Free energy of a spin-1/2 Heisenberg cluster of seven sites

Quantum spins a, b, c, d, e, f, g of size 1/2 have H = ΣJ S·S′ = a·b + b·c + b·f + b·g + 2 (a·e + c·d + d·e + d·f + e·f). With ħ and Boltzmann's constant 1, bound F = −T ln Z at T = 1.

Bounds are rounded outwards (lower ones down, upper ones up), and the gaps between them come from the printed numbers.

There are 2⁷ = 128 states. With X = S(S + 1) = 3/4, the means mₙ of Hⁿ over them are m₁ = 0, m₂ = ΣJ²XX′/3 = (4×(3/4)² + 5×4×(3/4)²)/3 = 9/2 and, with one triangle, def, m₃ = (2/3)ΣΠ(JX) − ΣJ³XX′/6 = (2/3)(27/8) − (99/4)/6 = −15/8. Exact integer traces give the next ones as 1407/32, −855/16, 9657/16, −42945/32.

Adding angular momenta, b·(a + c + f + g) ≥ −3/2, 2 e·(a + f) ≥ −2 and 2 d·(c + e + f) ≥ −5/2, so H ≥ −6. Parallel spins give the ceiling 7/2.

Z/128 is the mean over the spectrum of φ(x) = exp(−x), whose derivatives alternate in sign. A Gauss, Radau or Lobatto rule replaces the spectrum by a few weighted nodes with the same first K moments. It fixes none, one or both of those two ends as nodes, and the others are the roots of an orthogonal polynomial. By Hermite's remainder it overestimates Z if it has a node at −6, and otherwise underestimates it.
K = 2: Radau gives (1/9) φ(−6) + (8/9) φ(3/4) ≈ 44.83 + 0.42, so F ≥ −8.665.
   Radau gives (49/67) φ(−9/7) + (18/67) φ(7/2) ≈ 2.645 + 0.008, so F ≤ −5.827.
K = 3: Lobatto gives (221/4541) φ(−6) + 0.7467 φ(−25/44) + (696/3401) φ(7/2) ≈ 19.63 + 1.32 + 0.01, so F ≥ −7.895.
   Gauss, from the roots of 12x² + 5x − 54, gives 0.45113 φ((−5 − √2617)/24) + 0.5489 φ((−5 + √2617)/24) ≈ 4.683 + 0.080, so F ≤ −6.412.
K = 4: Radau, from the roots of 464x² − 296x − 1721, gives 0.021899 φ(−6) + 0.5353 φ(−1.633) + 0.4428 φ(2.271) ≈ 8.83 + 2.74 + 0.05, so F ≥ −7.305.
   Radau, from the roots of 884x² + 2081x − 1776, gives 0.284262 φ(−3.01944) + 0.5809 φ(0.6654) + 0.1348 φ(7/2) ≈ 5.822 + 0.299 + 0.004, so F ≤ −6.664.
K = 5: Lobatto, from the roots of 93664x² + 121060x − 244671, gives 0.010948 φ(−6) + 0.3705 φ(−2.387) + 0.5051 φ(1.094) + 0.1135 φ(7/2) ≈ 4.417 + 4.031 + 0.169 + 0.003, so F ≥ −7.007.
   Gauss, from the roots of 11744x³ + 13660x² − 109057x − 39450, gives 0.17901 φ(−3.5264) + 0.5210 φ(−0.3510) + 0.3000 φ(2.714) ≈ 6.087 + 0.740 + 0.020, so F ≤ −6.775.
K = 6: Radau, from the roots of x³ − 0.28425x² − 8.3628x + 2.0093, gives 0.006578 φ(−6) + 0.26841 φ(−2.8716) + 0.4872 φ(0.2400) + 0.2378 φ(2.916) ≈ 2.654 + 4.742 + 0.383 + 0.013, so F ≥ −6.906.
   Radau, from the roots of x³ + 3.7952x² − 3.0902x − 8.6470, gives 0.098657 φ(−4.0295) + 0.41240 φ(−1.3524) + 0.3952 φ(1.587) + 0.09379 φ(7/2) ≈ 5.548 + 1.595 + 0.081 + 0.003, so F ≤ −6.829.

Twenty traces took <0.01 s. Gaps are relative to −T ln 128 − F, which is 2.00 at the last row's midpoint, and K = 11 is skipped.
K | F ≥ | F ≤ | gap
6 | −6.906 | −6.829 | 3.9%
7 | −6.864 | −6.844 | 1.0%
8 | −6.8555 | −6.8503 | 0.26%
9 | −6.8527 | −6.8515 | 0.060%
10 | −6.85198 | −6.85177 | 0.011%
12 | −6.8518210 | −6.8518161 | 0.00025%
13 | −6.85181738 | −6.85181684 | 2.7×10⁻⁵%
For the lower bound at K = 6, the bond-by-bond floor −21/2 gives −7.316, and the floor −5.04 from a certified diagonalization gives −6.871.

The susceptibility has χT = tr M²e^(−H/T)/Z, with M = ΣSᶻ. The same rules bound that trace, on the spectrum weighted by M², and it is divided by the opposite bound on Z. The mean of M² over all states is ΣX/3 = 7/4, that of M²H is (2/9)ΣJXX′ = 7/4, and higher powers of H give 9, 527/32, 10857/128, 21569/128. With K = 12:
T | F ≥ | F ≤ | χT ≥ | χT ≤
4 | −19.979 | −19.978 | 1.355 | 1.356
2 | −10.820 | −10.819 | 1.061 | 1.062
1 | −6.852 | −6.851 | 0.698 | 0.699
1/2 | −5.515 | −5.512 | 0.368 | 0.373
1/4 | −5.29 | −5.20 | 0.17 | 0.53